22 free fermions in a floor plan of nine rectangles

· · A B C
D · E F ·
G H I · ·

The lettered columns are 1, 1, 1, 2 and 1 wide, and the rows, from the top, 2, 3 and 1 high. Spinless fermions fill the lowest 22 levels λₙ of the continuum −∇² in their union, which has hard walls. Bound each level and the total energy. Do these levels obey Pólya's conjecture?

Bounds are rounded outwards (lower ones down, upper ones up), and the levels' ratios to Pólya's bound are rounded down. Gaps and percentages come from the printed bounds.

With area 23, the Li–Yau bound on the sum is 2π×22²/23 ≥ 132.2. Cutting the region into rectangles, and freeing each side that isn't entirely wall, lowers every level. A rectangle's levels are π² times the sum of (half-waves/length)² along x and y:

piece | size | hard on | levels/π²
ABC | 4×2 | left, right, top | (1/4)² + (1/4)² = 1/8; (1/2)² + (1/4)² = 5/16; (1/4)² + (3/4)² = 5/8; (3/4)² + (1/4)² = 5/8; (1/2)² + (3/4)² = 13/16; 1 + (1/4)² = 17/16; (3/4)² + (3/4)² = 9/8; too high: 1 + (3/4)² = 25/16
D | 1×3 | left, right, top | 1 + (1/6)² = 37/36; 1 + (1/2)² = 5/4; too high: 1 + (5/6)² = 61/36
EF | 3×3 | left, right | (1/3)² + 0 = 1/9; (1/3)² + (1/3)² = 2/9; (2/3)² + 0 = 4/9; (1/3)² + (2/3)² = 5/9; (2/3)² + (1/3)² = 5/9; (2/3)² + (2/3)² = 8/9; 1 + 0 = 1; (1/3)² + 1 = 10/9; 1 + (1/3)² = 10/9; (2/3)² + 1 = 13/9; 1 + (2/3)² = 13/9; too high: (4/3)² + 0 = 16/9
GHI | 3×1 | left, right, bottom | (1/3)² + (1/2)² = 13/36; (2/3)² + (1/2)² = 25/36; 1 + (1/2)² = 5/4; too high: (4/3)² + (1/2)² = 73/36

Hard partitions raise every level:

piece | size | levels/π²
ABEF | 3×5 | (1/3)² + (1/5)² = 34/225; (1/3)² + (2/5)² = 61/225; (1/3)² + (3/5)² = 106/225; (2/3)² + (1/5)² = 109/225; (2/3)² + (2/5)² = 136/225; (1/3)² + (4/5)² = 169/225; (2/3)² + (3/5)² = 181/225; 1 + (1/5)² = 26/25; (2/3)² + (4/5)² = 244/225; (1/3)² + 1 = 10/9; 1 + (2/5)² = 29/25; 1 + (3/5)² = 34/25; (2/3)² + 1 = 13/9; (1/3)² + (6/5)² = 349/225; 1 + (4/5)² = 41/25; (4/3)² + (1/5)² = 409/225; (2/3)² + (6/5)² = 424/225; too high: (4/3)² + (2/5)² = 436/225
C | 1×2 | 1 + (1/2)² = 5/4; too high: 1 + 1 = 2
D | 1×3 | 1 + (1/3)² = 10/9; 1 + (2/3)² = 13/9; too high: 1 + 1 = 2
GHI | 3×1 | (1/3)² + 1 = 10/9; (2/3)² + 1 = 13/9; too high: 1 + 1 = 2

Crouzeix–Raviart levels μₙ on triangles of diameter at most h give 1/λₙ ≤ 1/μₙ + (0.1893h)² (Liu). This proves λ₂₄ ≥ 17.8, which lets the Lehmann–Goerisch method turn 23 piecewise polynomial Ritz functions into lower bounds. Level by level, there are four lower bounds and two upper ones:

n | ≥ cut | ≥ enclosing 6×6 box | ≥ Liu | ≥ Lehmann | ≤ Ritz | ≤ partitioned
1 | 1.09 | 0.54 | 1.40 | 1.40810 | 1.40811 | 1.50
2 | 1.23 | 1.37 | 2.46 | 2.47684 | 2.47685 | 2.68
3 | 2.19 | 1.37 | 3.92 | 3.94582 | 3.94583 | 4.65
4 | 3.08 | 2.19 | 4.55 | 4.58557 | 4.58558 | 4.79
5 | 3.56 | 2.74 | 5.24 | 5.27518 | 5.27520 | 5.97
6 | 4.38 | 2.74 | 6.53 | 6.59030 | 6.59033 | 7.42
7 | 5.48 | 3.56 | 7.25 | 7.31744 | 7.31746 | 7.94
8 | 5.48 | 3.56 | 7.96 | 8.05024 | 8.05027 | 10.27
9 | 6.16 | 4.66 | 8.77 | 8.91789 | 8.91797 | 10.71
10 | 6.16 | 4.66 | 9.32 | 9.47526 | 9.47534 | 10.97
11 | 6.85 | 4.93 | 9.99 | 10.11961 | 10.11968 | 10.97
12 | 8.01 | 5.48 | 10.56 | 10.69023 | 10.69028 | 10.97
13 | 8.77 | 5.48 | 10.79 | 10.90504 | 10.90511 | 11.45
14 | 9.86 | 6.85 | 11.10 | 11.24357 | 11.24363 | 12.34
15 | 10.14 | 6.85 | 11.38 | 11.51835 | 11.51841 | 13.43
16 | 10.48 | 7.12 | 12.44 | 12.61774 | 12.61792 | 14.26
17 | 10.96 | 7.12 | 13.01 | 13.18245 | 13.18253 | 14.26
18 | 10.96 | 7.95 | 13.71 | 13.90165 | 13.90177 | 14.26
19 | 11.10 | 7.95 | 14.49 | 14.70927 | 14.71005 | 15.31
20 | 12.33 | 8.77 | 14.89 | 15.12297 | 15.12393 | 16.19
21 | 12.33 | 9.32 | 15.57 | 15.80303 | 15.80381 | 17.95
22 | 14.25 | 9.32 | 16.43 | 16.69688 | 16.69852 | 18.60

Below, bracketing sums the cut and partitioned columns, and the finer Liu row and the last row sum theirs. The other rows are separate runs. Rows with a polynomial degree use Lehmann–Goerisch and Ritz, on meshes that are plain or graded towards the re-entrant corners. Liu's totals are compared with the last upper bound.

method | size | total ≥ | total ≤ | gap/upper | time
bracketing | 4 and 4 pieces | 164 | 237 | 31% | –
Liu, h = 0.56 | 566 edges | 180.3 | – | 16% | 0.1 s
Liu, h = 0.14 | 9464 edges | 211.7 | – | 1.3% | 1.6 s
degree 2 | 167 functions | no bound, as Ritz value 23 is 19.11 | 226.1 | – | 10 ms
degree 3 | 400 functions | 208.3 | 215.6 | 3.4% | 40 ms
degree 3, graded | 844 functions | 211.3 | 215.1 | 1.8% | 0.1 s
degree 5, graded | 3686 functions | 214.5534 | 214.5586 | 0.0024% | 0.4 s

Pólya's λₙ ≥ 4πn/23 holds for all 22: in order, the levels are at least 2.57, 2.26, 2.40, 2.09, 1.93, 2.01, 1.91, 1.84, 1.81, 1.73, 1.68, 1.63, 1.53, 1.46, 1.40, 1.44, 1.41, 1.41, 1.41, 1.38, 1.37, 1.38 times as high. Summed, it would give 138.2, or 64% of the last upper bound.